The one-dimensional soft-Coulomb model of [H–Li–H–H]²⁺

Four electrons on a continuous line repel by w(r) = 1/√(r² + 1), in atomic units. Fixed nuclei of charges 1, 3, 1 and 1 at x = −3.25, −1.25, 1.75 and 3.25 attract each with v(x) = −1/√((x + 3.25)² + 1) − 3/√((x + 1.25)² + 1) − 1/√((x − 1.75)² + 1) − 1/√((x − 3.25)² + 1). E is the lowest singlet, and E′ the lowest triplet. Nuclear repulsion is not included.

Bounds, including those on v, orbital energies and Onsager's cost, are rounded outwards (lower ones down, upper ones up). Gaps and the percentage recovered come from the printed numbers.

Cutting the line at ±11 with Neumann conditions can only lower E, and v ≥ −0.583 outside. With one, two, three or four electrons out there, their repulsion dropped and the rest bounded as below, the energy is at least −7.780 − 0.583 = −8.363, −5.990 − 2 × 0.583 = −7.156, −3.370 − 3 × 0.583 = −5.119 or −4 × 0.583 = −2.332. So a lower bound for |x| < 11 holds on the whole line, up to −8.363.

At the nuclei, v(−3.25) = −1 − 3/√5 − 1/√26 − 1/√43.25 = −2.690, v(−1.25) = −1/√5 − 3 − 1/√10 − 1/√21.25 = −3.980, v(1.75) = −1/√26 − 3/√10 − 1 − 1/√3.25 = −2.699 and v(3.25) = −1/√43.25 − 3/√21.25 − 1/√3.25 − 1 = −2.358. Inside the cuts, orbitals 1 to 4 have energies of at least −3.370, −2.579, −2.291, −1.896. Dropping w gives E ≥ −2 × 3.370 − 2 × 2.579 = −11.898.

Onsager: w is positive definite, so the four electrons with countercharges 0.7, 1.7, 0.9 and 0.4 at −3.25, −1.25, 1.75 and 3.25 have energy ≥ 0, self-terms included. In place of their repulsion, v becomes −0.3/√((x + 3.25)² + 1) − 1.3/√((x + 1.25)² + 1) − 0.1/√((x − 1.75)² + 1) − 0.6/√((x − 3.25)² + 1), at a cost of ½(4 + 0.7² + 1.7² + 0.9² + 0.4²)w(0) + 0.36w(1.5) + 1.19w(2) + 1.53w(3) + 0.68w(4.5) + 0.63w(5) + 0.28w(6.5) ≤ 5.705. The new levels inside the cuts give E ≥ −2 × 1.228 − 2 × 0.831 − 5.705 = −9.823, recovering 72% of w's effect (about 2.89).

A preliminary trial state gives E ≤ −9.01. Bazley's inequality w ≥ P[P(w + c)⁻¹P]⁻¹P − c holds for any projection P and shift c > 0. If P keeps the orbital products with energy under the cutoff −9.01 + 6c, all others stay at or above −9.01, and a finite matrix gives the bound. Projected singly, the pairs in the orbitals (1,1,2,2), even or odd under exchange, would trade means for harmonic means:
pair | number | ⟨w⟩ | 1/⟨1/(w + 0.1)⟩ − 0.1
(1,1) even | 1 | 0.776 | 0.724
(1,2) odd | 3 | 0.537 − 0.075 ≈ 0.462 | 0.414
(1,2) even | 1 | 0.537 + 0.075 ≈ 0.612 | 0.520
(2,2) even | 1 | 0.540 | 0.428
First order is about −11.898 + 0.776 + 3 × 0.462 + 0.612 + 0.540 ≈ −8.584. The cutoff −8.41 keeps 125 singlets and gives −9.024. The best trial state's main configurations in the first eight orbitals have these uncertified weights.
orbitals | energy | in that matrix's lowest state | in the best trial state
(1,1,2,2) | −2 × 3.370 − 2 × 2.579 = −11.898 | 0.4804 | 0.4778
(1,1,2,3) | −2 × 3.370 − 2.579 − 2.291 = −11.610 | 0.2444 | 0.2447
(1,1,2,4) | −2 × 3.370 − 2.579 − 1.896 = −11.215 | 0.1883 | 0.1875
(1,2,2,3) | −3.370 − 2 × 2.579 − 2.291 = −10.819 | 0.0261 | 0.0269
(1,2,3,3) | −3.370 − 2.579 − 2 × 2.291 = −10.531 | 0.0111 | 0.0117
(1,1,3,4) | −2 × 3.370 − 2.291 − 1.896 = −10.927 | 0.0097 | 0.0100
(1,1,3,3) | −2 × 3.370 − 2 × 2.291 = −11.322 | 0.0085 | 0.0078
all others | – | 0.0315 | 0.0336

Rayleigh–Ritz with walls at ±11 gives upper bounds, and gaps are relative to w's effect, 2.89.
c | cutoff | Neumann states | lower | upper | gap | time
0.1 | −8.41 | 125 | −9.024 | −9.011 | 0.45% | 80 ms
0.3 | −7.21 | 388 | −9.0166 | −9.0127 | 0.13% | 0.16 s
0.5 | −6.01 | 947 | −9.0147 | −9.0130 | 0.059% | 0.52 s
At the fixed cutoff −7.21, c = 0.015 gives −9.0190, c = 0.15 gives −9.0175, c = 0.3 gives −9.0166 and c = 0.33 gives only the omitted states' −7.21 − 6 × 0.33 = −9.19. Altogether −9.0147 ≤ E ≤ −9.0130.

The same method encloses the other state.
state | bound without w (inside the cuts) | main orbitals and weight | lower | upper | minus E
lowest triplet | −11.610 | (1,1,2,3), 74% | −8.9163 | −8.9143 | [0.0967, 0.1004]

Moving the four nuclei gives:
spacings | nuclear repulsion | that plus E | E′ − E (≥ 0 by Lieb–Mattis)
1, 2, 0.5 | 6.0625 | [−4.6141, −4.6118] | [0.3905, 0.3990]
1.5, 2.5, 1 | 4.7482 | [−5.0212, −5.0193] | [0.2189, 0.2259]
2, 3, 1.5 | 3.84399 | [−5.1708, −5.1690] | [0.0967, 0.1004]
2.5, 3.5, 2 | 3.2106 | [−5.2154, −5.2114] | [0.0273, 0.0359]
3.5, 4.5, 3 | 2.4022 | [−5.2288, −5.2213] | [0, 0.0092]
The total falls at each step outwards.